Sums of squares for a spin-½ chain with XIZ, ZIX and XX terms

Each site n ∈ ℤ has a spin ½, with Pauli matrices Xₙ, Yₙ, Zₙ, and

H = Σₙ [−XₙZₙ₊₂ − ZₙXₙ₊₂ − 0.75 XₙXₙ₊₁].

Bound the ground-state energy per site, e, by writing H as a constant plus squares.

Bounds are rounded outwards (lower ones down, upper ones up), but values after ≈ are rounded to the nearest. Gaps come from the printed numbers.

Term by term, e ≥ −2.75. Anticommuting terms do better, with a term shared among its translates where that helps: (−0.5X₁Z₃ − 0.5X₃Z₅)² = 0.5 and (−Z₁X₃ − 0.75X₁X₂)² = 1.5625, so e ≥ −√0.5 − 1.25 ≥ −1.958.

A square A†A has a nonnegative mean, and a Pauli string's lies in [−1, 1]. Write ≃ for equality once summed over translates.
A = 9 − 3X₂X₃ − 3X₃X₄ − 8X₁Z₃ has A†A = 163 − 54X₂X₃ − 54X₃X₄ − 144X₁Z₃ + 18X₂X₄ ≃ 163 − 108X₁X₂ + 18X₁X₃ − 144X₁Z₃.
B = 4 + iY₁ − 3Z₁X₃ − 3Z₃X₅ has B†B = 35 − 6X₁X₃ − 24Z₁X₃ − 24Z₃X₅ ≃ 35 − 6X₁X₃ − 48Z₁X₃.
The summand of H is then ≃ (1/144) A†A + (1/48) B†B − 67/36, so e ≥ −67/36 ≈ −1.8611.

A better choice:
C = 10 + 4iY₁ − 3X₁Z₃ + 5Y₁Y₃ − 11Z₁X₃ − 5Z₃X₅ has C†C = 296 − 88X₁X₃ − 170X₁Z₃ + 166Y₁Y₃ − 250Z₁X₃ + 24Z₁Z₃ − 100Z₃X₅ + 30X₁X₅ ≃ 296 − 88X₁X₃ − 170X₁Z₃ + 166Y₁Y₃ − 350Z₁X₃ + 24Z₁Z₃ + 30X₁X₅.
D = 8 − iY₁ − 10X₁Z₃ + 3Y₁Y₃ − 7X₃Z₅ + 4Z₃X₅ has D†D = 239 − 160X₁Z₃ + 48Y₁Y₃ − 60Z₁X₃ − 20Z₁Z₃ − 112X₃Z₅ − 56Y₃Y₅ + 64Z₃X₅ − 80X₁X₅ ≃ 239 − 272X₁Z₃ − 8Y₁Y₃ + 4Z₁X₃ − 20Z₁Z₃ − 80X₁X₅.
E = 8 − 3X₂X₃ − 3X₃X₄ − 2X₁Z₃ − 2Y₁Y₃ − 4Z₃X₅ has E†E = 106 − 48X₂X₃ − 48X₃X₄ − 32X₁Z₃ − 32Y₁Y₃ + 8Z₁X₃ + 18X₂X₄ − 64Z₃X₅ + 16X₁X₅ ≃ 106 − 96X₁X₂ + 18X₁X₃ − 32X₁Z₃ − 32Y₁Y₃ − 56Z₁X₃ + 16X₁X₅.
The summand of H is then ≃ 0.0016 C†C + 0.00176 D†D + 0.0078 E†E − 1.72104 − 0.0012 X₁X₂ + 0.0004 X₁X₃ + 0.00032 X₁Z₃ − 0.00192 Y₁Y₃ − 0.01024 Z₁X₃ − 0.0032 Z₁Z₃ − 0.032 X₁X₅, so e ≥ −1.77032, after subtracting the sizes of the leftover strings.

Matrix-product states of bond dimension χ give e ≤ −1.507 (χ = 2), −1.572 (χ = 4) and −1.573 (χ = 8 to 32). From its unrounded means, the best has ⟨C†C⟩ = 17, ⟨D†D⟩ = 33.6 and ⟨E†E⟩ = 11.2. With their weights these contribute 0.027 + 0.059 + 0.087 = 0.173 to its excess of about 0.197 over −1.77032, and the leftover strings the rest. The best product state found has −1.443, which puts the correlation energy at about 0.130. Gaps to −1.573 below are fractions of that.

A semidefinite program finds the best squares built from all strings, of limited length, in a window of sites, with leftover terms of H bounded by their size:

most factors | most sites spanned | window | strings | e ≥ | gap | time
1 | 1 | 4 | 13 | −2.422 | 653% | 0.02 s
1 | 1 | 12 | 37 | −2.422 | 653% | 0.03 s
2 | 2 | 4 | 40 | −2.074 | 385% | 0.03 s
2 | 2 | 10 | 112 | −2.049 | 366% | 0.2 s
2 | 3 | 6 | 100 | −1.649 | 58% | 0.1 s
3 | 3 | 4 | 112 | −2.074 | 385% | 0.09 s
3 | 3 | 6 | 208 | −1.627 | 42% | 0.7 s
2 | 3 | 10 | 184 | −1.617 | 34% | 1 s
3 | 3 | 8 | 304 | −1.609 | 28% | 4 s
3 | 4 | 6 | 397 | −1.609 | 28% | 3 s

So −1.609 ≤ e ≤ −1.573. The lower bound comes from the row (3, 3, 8), by a separate certificate that is not printed.

uncertified mean | best row's optimum | trial state
XₙZₙ₊₂ | 0.623 | 0.578
ZₙXₙ₊₂ | 0.623 | 0.578
XₙXₙ₊₁ | 0.483 | 0.557
XₙXₙ₊₂ | 0.369 | 0.469
YₙYₙ₊₂ | 0.328 | 0.250
ZₙZₙ₊₂ | 0.103 | 0.173
XₙXₙ₊₄ | 0.566 | 0.564